Bazley's matrices for the lowest S state of two particles of masses 5 and 1 around a charge 6

In the continuum, with a fixed nucleus, in units of 1/6 bohr and 36 hartree,
H = p₁²/10 + p₂²/2 − 1/r₁ − 1/r₂ + 1/(6r₁₂).
Bound E, the bottom of the spectrum with L = 0 and even parity.

Final and intermediate bounds are rounded outwards (lower ones down, upper ones up), with their coefficients rounded in the safe direction. Gaps come from the printed bounds.

1. No repulsion. The lowest S levels Eₖ are −3 (1s1s), −21/8 (1s2s), −23/9 (1s3s) and −81/32 (1s4s), with the continuum at −5/2, so E ≥ −3. The radial functions, before normalizing, are
1s of particle 1: e^(−5r); 1s of particle 2: e^(−r); 2s of particle 2: (2 − r)e^(−r/2); 3s of particle 2: (27 − 18r + 2r²)e^(−r/3).

2. The matrix B of r₁₂. With x < y the two radii, r₁₂'s Legendre series contains (x²/(3y) + y)P₀. Call the radial integrals Dₖ. For example, particle 1's 1s cloud, spherically averaged, lies at a mean distance r + 1/(25r) − (1/(25r) + 0.1)e^(−10r) from a point at radius r.
B₁₁ = D₀ ≈ 1.53843
B₁₂ = D₀ ≈ −0.550873
B₂₂ = D₀ ≈ 6.00981
B₁₃ = D₀ ≈ −0.239540
B₂₃ = D₀ ≈ −1.84833
B₃₃ = D₀ ≈ 13.5044

3. Projecting the repulsion. On any span of these states, 1/(6r₁₂) ≥ B⁻¹/6 by Cauchy–Schwarz, while states outside it keep at least the next bare level. With 1s1s alone, B₁₁ ≤ 1.5385 gives E ≥ min(−3 + 1/(6·1.5385), −21/8) ≥ −2.89167.
For more states, let M = 6B + diag(1/(Eₖ − e)). By Sylvester's law of inertia, the projected operator has as many levels below e as there are Eₖ < e, less the number of M's negative pivots. Each M below comes from the rounded B, and its pivots have the same signs with the exact B.
With 1s2s added, at e = −2.88836, above one bare level, M ≈ [0.27322, −3.305238; −3.305238, 39.85594] has pivots 0.27, −0.13. So E ≥ −2.88836.
With 1s3s added, at e = −2.88750, above one bare level, M ≈ [0.34169, −3.305238, −1.437240; −3.305238, 39.86838, −11.08998; −1.437240, −11.08998, 84.0390] has pivots 0.34, 7.90, −1.11. So E ≥ −2.88750.
Likewise, at e = −2.59483, above two bare levels, M ≈ [6.76248, −3.305238, −1.437240; −3.305238, 2.91335, −11.08998; −1.437240, −11.08998, 106.4882] has pivots 6.76, 1.30, −0.96, so the second S level is at least −2.59483.

4. A trial state. Couple the orbitals e^(−6r) (s) and e^(−r) (s), which have ⟨p²⟩ = 36 and 1, and ⟨1/r⟩ = 6 and 1.
The first has the potential 1/r − (1/r + 6)e^(−12r), which over the second's radial density 4r²e^(−2r) gives F⁰ ≈ 1 − 0.020408 − 0.017493 = 0.962099.
Multiplying the exponents by t gives ⟨H⟩ ≤ 4.1t² − 6.839650t, whose minimum at t ≈ 0.8341 proves E ≤ −2.85248.

Result: −2.8875 ≤ E ≤ −2.85248. Relative to the trial energy's rise above step 1, 0.14752, the gaps are 26.6% (one state), 24.3% (two states) and 23.7% (three states). A large basis gives −2.85311 (uncertified), 0.03439 above the lower bound and 0.00063 below the upper. Removing the outer particle within this sector takes between 12.6 and 14.0 hartrees.